A pseudospin-7/2 Bose gas with collision energies 0, 3, 1, 3: bounds for all particle numbers

N bosons share the 8 states of a pseudospin f = 7/2, such as the lowest Landau level of a sphere with 7 vortices. With n_F the number of pairs of total spin F = 1, 3, 5, 7,
H = 3 n₃ + n₅ + 3 n₇.
Bound the ground-state energy E_N for every N, and the energy per pair e = lim 2E_N/N².

Bounds are rounded outwards (lower ones down, upper ones up). Gaps and percentages come from the printed numbers.

The energy per pair is linear in the fractions x_F of pairs with each F, and any condensate bounds it from above. In one Zeeman state the x_F are squared Clebsch–Gordan coefficients, and the energies are about 3 for |7/2⟩, 2.077 for |5/2⟩, 2.487 for |3/2⟩ and 1.989 for |1/2⟩. The lowest has x = (4/21, 2/11, 20/91, 175/429). Among all superpositions of two Zeeman states, the following have the two lowest interior minima. The state √p |5/2⟩ + √(1 − p) |−5/2⟩ has (27/13) p² + (27/13) (1 − p)² + (1243/546) p(1 − p), which is 3511/2184 ≤ 1.6077 at p = 1/2. The state √p |5/2⟩ + √(1 − p) |−3/2⟩ has (27/13) p² + (97/39) (1 − p)² + (530/273) p(1 − p), which is 78692/48867 ≤ 1.6104 at p = 207/358. A search over all 8 amplitudes finds nothing below the best of these, so e ≤ 1.6077, with x ≈ (0.1488, 0.0947, 0.4730, 0.2835).

For k = 1, …, 7, the rank-k multipole's square, N + 2 Σ R_k(F) n_F with the 6j symbol R_k(F) = 8{7/2 7/2 F; 7/2 7/2 k}, isn't negative. So G_k = Σ R_k(F) x_F ≥ −1/(N − 1), which tends to 0. Minimizing over the x_F under such conditions bounds e from below. Start from e ≥ 0 at x₁ = 1, and each time impose the violated one that gains most. Bounds come from the unrounded minima.
1. G₁ = (−59 x₁ − 39 x₃ − 3 x₅ + 49 x₇)/63 is −59/63 there. Imposing G₁ ≥ 0 gives e ≥ 1.1153, at x₅ = 49/52 and x₇ = 3/52. In its place, G₃ (which was −0.62) would give 1.0625, G₆ (which was −0.33) would give 0.7295 and G₅ (which was −0.048) would give 0.1160.
2. G₂ = (85 x₁ + 5 x₃ − 55 x₅ + 49 x₇)/105 is −7/15 there. Imposing G₂ ≥ 0 gives e ≥ 1.3397, at x₁ = 7/36, x₅ = 7/13 and x₇ = 125/468.
3. G₃ = (−143 x₁ + 93 x₃ − 3 x₅ + 49 x₇)/231 is −7/99 there. Imposing G₃ ≥ 0 gives e ≥ 1.5977, at x₁ ≈ 0.146, x₃ ≈ 0.093, x₅ ≈ 0.482 and x₇ ≈ 0.279.
All 7 now hold. As Σ x_F = 1,
3 x₃ + x₅ + 3 x₇ = 997/624 + (3/16) G₁ + (215/208) G₂ + (759/208) G₃,
so for every N, (997/624) N(N − 1) − (1013/208) N ≤ 2E_N ≤ (3511/2184) N(N − 1).

Unrounded, the best condensate has G₁ = 0, G₂ ≈ 0.0095, G₃ = 0, G₄ ≈ 0.24, G₅ ≈ 0.17, G₆ ≈ 0.058, G₇ ≈ 0.14. With its energy rounded up to 1.6077, the excess of 0.01 over 1.5977 comes from the certificate's terms (multiplier times value in the unrounded state), led by (215/208)·0.00952 for G₂ (98%). The other 2% is rounding.

Any q of the bosons have at least the q-particle ground energy, so that energy per pair also bounds e. It can be taken for the plain H, or after subtracting the best multiples of the G_k.
q | levels | e ≥, plain | e ≥, with G_k | gap | time
2 | 4 | 0.0000 | 1.5977 | 1.9% | <1 ms
3 | 10 | 0.8903 | 1.5977 | 1.9% | 50 ms
4 | 24 | 1.0630 | 1.5977 | 1.9% | 50 ms
6 | 94 | 1.2784 | 1.5977 | 1.9% | 90 ms
8 | 289 | 1.3721 | 1.5977 | 1.9% | 0.2 s
Gaps are shares of 77/36 − 1.6077, the gain over the mean pair energy. So 1.5977 ≤ e ≤ 1.6077. With the energy capped at that upper bound, the linear program proves that the optimal condensate has 0.135 ≤ x₁ ≤ 0.149 and a spin per boson, √(15.75 G₁), of at most 0.92.

At finite N, the bounds on E_N are:
N | ≥ (same certificate) | ≥ (linear program at this N) | ≤ (diagonalization) | ≤ (condensate)
6 | 9.3 | 13.1 | 19.2 | 24.2
8 | 25.2 | 28.2 | 38.5 | 45.1
9 | 35.6 | 37.7 | 50.3 | 57.9
12 | 76.2 | 76.2 | 96.0 | 106.2
16 | 152.7 | 152.7 | 179.5 | 193.0